A parabolic quantum dot with Rashba coupling in a magnetic field

An electron in the continuum plane has H = ½π² + 1.125r² + 0.25(σ_xπ_y − σ_yπ_x) − 0.25σ_z, with π = p + 2(−y, x) for a field B = 4, Pauli matrices σ and ħ = m = e = 1. Enclose E, the second level with J = L_z + σ_z/2 = −3/2.

Bounds, including intermediate ones, are rounded outwards (lower ones down, upper ones up). Relative gaps come from the printed numbers.

The Fock–Darwin frequencies are Ω = √(2.25 + 4) = 2.5 and Ω ± B/2 = 4.5 and 0.5. With n₊ and n₋ circular quanta, L_z = n₊ − n₋ and the energy is 2.5 + 4.5n₊ + ½n₋ − 0.25σ_z. The coupling raises n₊ while turning ↑ to ↓, with the squared element (0.25·4.5)²(n₊ + 1)/2.5 = 0.50625(n₊ + 1), and raises n₋ while turning ↓ to ↑, with 0.00625(n₋ + 1). The sector is a chain with energies aᵢ and bonds bᵢ from i to i + 1:
i | n₊, n₋, spin | aᵢ | bᵢ²
0 | 0, 1, ↓ | 3.25 | 0.0125
1 | 0, 2, ↑ | 3.25 | 0.50625
2 | 1, 2, ↓ | 8.25 | 0.01875
3 | 1, 3, ↑ | 8.25 | 1.0125
4 | 2, 3, ↓ | 13.25 | 0.025
5 | 2, 4, ↑ | 13.25 | 1.51875
6 | 3, 4, ↓ | 18.25 | 0.03125

Cutting the chain gives upper bounds. For lower bounds, Cauchy–Schwarz trades each bond b of the tail for shifts −w and −b²/w of its two sites. If the tail then stays above ε, there are at most as many levels below ε as negative pivots dᵢ = aᵢ − ε − bᵢ²/dᵢ₊₁.

Keep 3 sites, with w alternating between 0.0039 and 0.11 from b₂ on. Site 3 becomes 8.25 − 0.11 − 0.01875/0.0039 ≥ 3.332307, and site 4 becomes 13.25 − 0.0039 − 1.0125/0.11 ≥ 4.041554. Every two sites these rise by 3.4 and 0.40. At ε = 3.321651:
  d₂ = 4.928349 − 0.0039 ≈ 4.924449
  d₁ = −0.071651 − 0.50625/4.924449 ≈ −0.17445438
  d₀ = −0.071651 + 0.0125/0.17445438 ≈ 0.00000097
With one negative pivot, E ≥ 3.321651. The plain cut at ε = 3.321676 has
  d₂ = 4.928324
  d₁ = −0.071676 − 0.50625/4.928324 ≈ −0.1743985
  d₀ = −0.071676 + 0.0125/0.1743985 ≈ −0.0000011
With two negative pivots, E ≤ 3.321676.

Keep 5 sites, with w alternating between 0.0026 and 0.11 from b₄ on. Site 5 becomes 13.25 − 0.11 − 0.025/0.0026 ≥ 3.52461538461, and site 6 becomes 18.25 − 0.0026 − 1.51875/0.11 ≥ 4.44058181818. Every two sites these rise by 2.6 and 0.40. At ε = 3.32165177457:
  d₄ = 9.92834822543 − 0.0026 ≈ 9.9257482
  d₃ = 4.92834822543 − 1.0125/9.9257482 ≈ 4.826340802
  d₂ = 4.92834822543 − 0.01875/4.826340802 ≈ 4.924463294637
  d₁ = −0.07165177457 − 0.50625/4.924463294637 ≈ −0.1744548557812
  d₀ = −0.07165177457 + 0.0125/0.1744548557812 ≈ 0.0000000000053
With one negative pivot, E ≥ 3.32165177457. The plain cut at ε = 3.32165177471 has
  d₄ = 9.92834822529
  d₃ = 4.92834822529 − 1.0125/9.92835 ≈ 4.8263675
  d₂ = 4.92834822529 − 0.01875/4.8263675 ≈ 4.924463316
  d₁ = −0.07165177471 − 0.50625/4.924463316 ≈ −0.1744548554752
  d₀ = −0.07165177471 + 0.0125/0.1744548554752 ≈ −0.0000000000090
With two negative pivots, E ≤ 3.32165177471.

In exact arithmetic, with gaps relative to the oscillator energy 2.5:
sites | first w | lower | upper | relative gap | seconds
2 | 0.11 | 3.319 | 3.362 | 0.017 | 0.03
3 | 0.0039 | 3.321651 | 3.321676 | 1.0e-5 | 0.04
4 | 0.11 | 3.32165173 | 3.32165227 | 2.2e-7 | 0.04
5 | 0.0026 | 3.32165177457 | 3.32165177471 | 5.6e-11 | 0.04

The eigenstate's weights on sites 0 to 4 are about 0.70457, 0.28938, 0.00604, 4.9e-6 and 5.0e-8 (uncertified). They give ⟨σ_z⟩ ≈ −0.421.

The lowest level at six values of J:
J | without the coupling | lower | upper
3/2 | 6.75 | 6.55505 | 6.55506
1/2 | 2.25 | 2.15069 | 2.15070
−1/2 | 2.75 | 2.60761 | 2.60762
−3/2 | 3.25 | 3.07895 | 3.07896
−5/2 | 3.75 | 3.55586 | 3.55587
−7/2 | 4.25 | 4.03598 | 4.03599
Of these, J = 1/2 is the lowest. Any other J has n₊ ≥ 2 or n₋ ≥ 4, so its quanta carry at least 2. Completing squares with a share 0.25 of that energy absorbs the coupling, and leaves at least 2.5 + 0.75·2 + min(−0.25 − 0.1125/0.25, 0.25 − 0.0125/0.25) ≥ 3.300, so J = 1/2 is the ground state.